Lehmann's bounds on two ¹Σg⁺ levels of N₂¹²⁺ at R = 0.15 bohr

Two electrons move in the continuum around fixed nuclei: N(1) and N(2) are a distance R apart, where R = 0.15. In atomic units Ĥ = h₁ + h₂ + 1/r₁₂, with h = −∇²/2 − 7/r_N(1) − 7/r_N(2). Energies omit the nuclear repulsion, 49/0.15 ≈ 326.667. The point group is D∞h, of whose rotations about the z axis only multiples of 45° are used to sort the states. In the sector ¹Σg⁺ (totally symmetric), the levels are E₀ ≤ E₁ ≤ …, with each multiplet counted once. Enclose the lowest few together.

Energy bounds are rounded outwards (lower ones and ρ down, upper ones up), and certified gaps are rounded up. The height above E₀ and its percentage come from the printed bounds.

The states of h below −5.1 are counted by the eigenvalues above 1 of its Birman–Schwinger kernel. Expanding that in 1300 Sturmians, with a bound on the rest, shows that eigenvalue number 31 is at most 0.902, so there are only 30: 6×σg + 4×σu + 4×πu + 2×πg + 2×δg + δu + φu. Gaussian orbitals |i⟩ approximate those, and 2×σu + 2×πu + δg + πg + 2×σg more, marked °, allow for correlation. Bounds on their residuals prove h ≥ Σ eᵢ|i⟩⟨i| − 5.1(1 − P), where P projects on all 42. These are the main ones used below, with their radius about the centre of charge and their e:

orbital | √⟨r²⟩ | e
1σg | 0.170 | −69.985
2σg | 0.550 | −20.539
3σg | 0.79 | −11.050
4σg | 1.2 | −9.664
5σg | 1.6 | −6.194
6σg | 2.0 | −5.597
7σg° | 0.55 | 2.370

Without repulsion a configuration has its bare energy, the sum of its e. A state with an electron outside P is only known to lie above −69.985 − 5.1 = −75.085, a ceiling on every bound from these orbitals. Bazley's projection restores part of the repulsion: by Cauchy–Schwarz, 1/r₁₂ is at least the operator that is (Q r₁₂ Q)⁻¹ on a set Q of configurations and 0 elsewhere, so that replacement lowers every level.

Alone in Q, a configuration is lifted by 1/⟨r₁₂⟩, which is less than its true ⟨1/r₁₂⟩, while the others stay at their bare energies. The lowest few are:

sector | configuration | bare | ⟨r₁₂⟩ | bare + 1/⟨r₁₂⟩ | ⟨1/r₁₂⟩
¹Σg⁺ | (1σg)² | −69.985 − 69.985 = −139.970 | 0.2168 | −135.36 | 6.12
¹Σg⁺ | 1σg 2σg | −69.985 − 20.539 = −90.524 | 0.5307 | −88.64 | 2.63
¹Σg⁺ | 1σg 3σg | −69.985 − 11.050 = −81.035 | 0.7504 | −79.70 | 1.60
¹Σg⁺ | 1σg 4σg | −69.985 − 9.664 = −79.649 | 1.097 | −78.74 | 1.27
¹Σg⁺ | 1σg 5σg | −69.985 − 6.194 = −76.179 | 1.489 | −75.51 | 0.895
¹Σg⁺ | 1σg 6σg | −69.985 − 5.597 = −75.582 | 1.881 | −75.05 | 0.752
¹Σg⁺ | 1σg 7σg° | −69.985 + 2.370 = −67.615 | 0.4183 | −65.22 | 4.18

That projection supplies a ρ ≤ Eₙ. Take the lowest n Ritz functions ψ of K correlated Gaussians, with upper bounds λ and residuals r = (Ĥ − λ)ψ. If their matrix of (Ĥ − x)(Ĥ − ρ) has k negative eigenvalues, then at least k levels lie between x and ρ, so Eₙ₋ₖ > x. That is Lehmann's bound. Even with half its kinetic energy, h is certified to stay above −107. So with T the electrons' kinetic energy and any s > 0, Ĥ + c ≥ (T + s)/2 for c = 214 + s/2. Dividing the product by Ĥ + c gives a weighted bound, in which (ρ + c)μ takes the place of ‖r‖² when x is near λ, for a certified μ ≥ 2⟨r|(T + s)⁻¹|r⟩. For comparison, "one by one" estimates the gap from applying that to single functions from the top down, each taking as its ρ the better of the result for the level above and Bazley's bound on it.

¹Σg⁺ has 8·9/2 (σg⊗σg) + 6·7/2 (σu⊗σu) + 6·7/2 (πu⊗πu) + 3·4/2 (πg⊗πg) + 3·4/2 (δg⊗δg) + 1·2/2 (δu⊗δu) + 1·2/2 (φu⊗φu) = 92 configurations. With Q made from the lowest orbitals:

orbitals | size of Q | E₀ ≥ | E₁ ≥ | E₂ ≥
1 | 1 | −135.359 | −90.524 | −81.035
2 | 2 | −135.312 | −90.524 | −81.035
4 | 3 | −135.284 | −90.524 | −81.035
5 | 5 | −135.160 | −88.537 | −81.035
7 | 10 | −135.145 | −88.535 | −79.694
13 | 14 | −135.134 | −88.534 | −79.693
18 | 28 | −135.096 | −88.446 | −79.634
30 | 49 | −135.078 | −88.418 | −79.631
37 | 65 | −134.996 | −88.406 | −79.630
42 | 92 | −134.383 | −88.091 | −79.543

Take n = 2, ρ = −79.55, s = 50 and c = 239. In brackets is each Ritz value's gap to its weighted lower bound, with both rounded outwards:

K | λ₀ | λ₁ | seconds
8 | −133.825 (0.890) | −87.746 (9.597) | 0.1
16 | −133.935 (0.188) | −87.957 (0.921) | 0.3
32 | −133.958 (0.019) | −87.977 (0.150) | 0.7
64 | −133.9604 (0.0017) | −87.980 (0.012) | 2.1
128 | −133.960614 (0.000078) | −87.98108 (0.00061) | 8.3
256 | −133.960622 (0.000013) | −87.98109 (0.00016) | 31

At K = 256, the certified gaps compare with the estimates from the matrix's diagonal alone:

level | ‖r‖²/(ρ − λ) | unweighted gap | μ(ρ + c)/(ρ − λ) | weighted gap | one by one
E₀ | 22.7/54.410622 ≈ 0.42 | 0.42 | 3.93×10⁻⁶·159.45/54.410622 ≈ 1.2×10⁻⁵ | 0.000013 | 1.3×10⁻⁵
E₁ | 23.2/8.43109 ≈ 2.8 | 2.8 | 7.93×10⁻⁶·159.45/8.43109 ≈ 0.00015 | 0.00016 | 0.00015

level | leading configurations (uncertified) | best enclosure | height above E₀
E₀ | (1σg)² over 99% | [−133.960635, −133.960622] | —
E₁ | 1σg 2σg 99% | [−87.98125, −87.98109] | [45.979372, 45.979545] (±0.00019%)